Three lower bounds compared for a Coulomb potential with a 1/r⁶ core in three dimensions

A particle in three dimensions has H = −∇² + V with V = 1/(4r⁶) − 12/r (ħ²/2m = 1). E₀ is its lowest energy with angular momentum ℓ = 1. Bound E₀ by a solvable potential, by a factorization and by Temple's inequality.

Bounds are rounded outwards (lower ones down, upper ones up), and energy variances are rounded up. Gaps, percentages and ratios of misses come from the rounded numbers as printed.

Writing ψ = rYf(r), with Y a spherical harmonic, makes f a radial function in 5 dimensions, with ∇²f = f″ + 4f′/r and weight r⁴.

The Kratzer potential V₀ = 22/(9r²) − 128/(9r) has levels eₙ = −4096/(9(3n + 8)²). Since
  r⁶(V − V₀ + 3/25) = 3r⁶/25 + 20r⁵/9 − 22r⁴/9 + 1/4 = r(r − 5/6)²(3r³/25 + 109r²/45 + 163r/108 + 5/6) + (1325/3888)(r − 45/53)² + 11/2544 ≥ 0
min–max gives E₀ ≥ −64/9 − 3/25 = −1627/225.

For real W(r), integrating ‖f′ + Wf‖² by parts gives H = A†A + U, with A = d/dr + W and U = V + div W − W², where div W = W′ + 4W/r (it is enough to treat f that vanish near r = 0). As A†A ≥ 0, E₀ ≥ inf U, and a number lies under U if the difference can be written with no negative term. With W = b + a/r², U = −b² + (4b − 12)/r − 2ab/r² + 2a/r³ − a²/r⁴ + 1/(4r⁶), and inf U is largest near a = −0.784 and b = 2.45. For W = 39/16 − 3/(4r²),
  div W = 39/(4r) − 3/(2r³) and W² = 1521/256 − 117/(32r²) + 9/(16r⁴)
  U = −1521/256 − 9/(4r) + 117/(32r²) − 3/(2r³) − 9/(16r⁴) + 1/(4r⁶)
  r⁶(U + 77/12) = 365r⁶/768 − 9r⁵/4 + 117r⁴/32 − 3r³/2 − 9r²/16 + 1/4 = (r − 4/5)²[(r − 2)²(365r²/768 + 175r/512 + 25/256) + 107r³/1536 + 985r²/3072] + 17r⁴/1024 + r³/4800 ≥ 0
so E₀ ≥ −77/12 > −6.42.

Let E₁ be the bottom of the rest of the spectrum in this sector. The Kratzer potential V₀ = 13/(16r²) − 99/(8r) has levels eₙ = −9801/(16(4n + 9)²). Since
  r⁶(V − V₀ + 1/4) = r⁶/4 + 3r⁵/8 − 13r⁴/16 + 1/4 = (r − 1)²(r⁴/4 + 7r³/8 + 11r²/16 + r/2 + 1/4) + r²/16 ≥ 0
min–max gives E₁ ≥ −9801/2704 − 1/4 = −10477/2704 > −4. If E₁ ≥ ρ, then (H − E₀)(H − ρ) ≥ 0, so a state of mean energy η < ρ and variance σ² gives Temple's bounds η − σ²/(ρ − η) ≤ E₀ ≤ η.

For f = φ = r⁴ e^(−3r), (H + 9)f = (24/r − 28/r² + 1/(4r⁶))φ. Averaging over the normalized φ², ⟨rⁿ⁺¹⟩/⟨rⁿ⟩ = (n + 13)/6, so ⟨1/r¹²⟩ = 8748/1925, ⟨1/r⁸⟩ = 162/1925, ⟨1/r⁷⟩ = 27/385, ⟨1/r⁶⟩ = 27/385, ⟨1/r⁴⟩ = 6/55, ⟨1/r³⟩ = 9/55, ⟨1/r²⟩ = 3/11 and ⟨1/r⟩ = 1/2. Then
  (f, (H + 9)f) = ⟨24/r − 28/r² + 1/(4r⁶)⟩ = 12 − 84/11 + 27/1540 = 6747/1540
  ‖(H + 9)f‖² = ⟨576/r² − 1344/r³ + 784/r⁴ + 12/r⁷ − 14/r⁸ + 1/(16r¹²)⟩ = 1728/11 − 12096/55 + 4704/55 + 324/385 − 324/275 + 2187/7700 = 34863/1540
so η = −9 + 6747/1540 = −7113/1540 and σ² = 34863/1540 − (6747/1540)² < 3.45. Thus E₀ ≥ −7113/1540 − 3.45/(−4 + 7113/1540) > −10.20.

So −6.42 ≤ E₀ ≤ −4.61, a gap of 30% of the binding energy. Numerically (uncertified) E₀ ≈ −6.130. On the same scale the lower bounds −7.24, −6.42 and −10.20 miss it by 18%, 4.7% and 66%, and the upper by 25%. Here the factorization comes 1.11/0.29 ≈ 3.8 times closer than the solvable potential.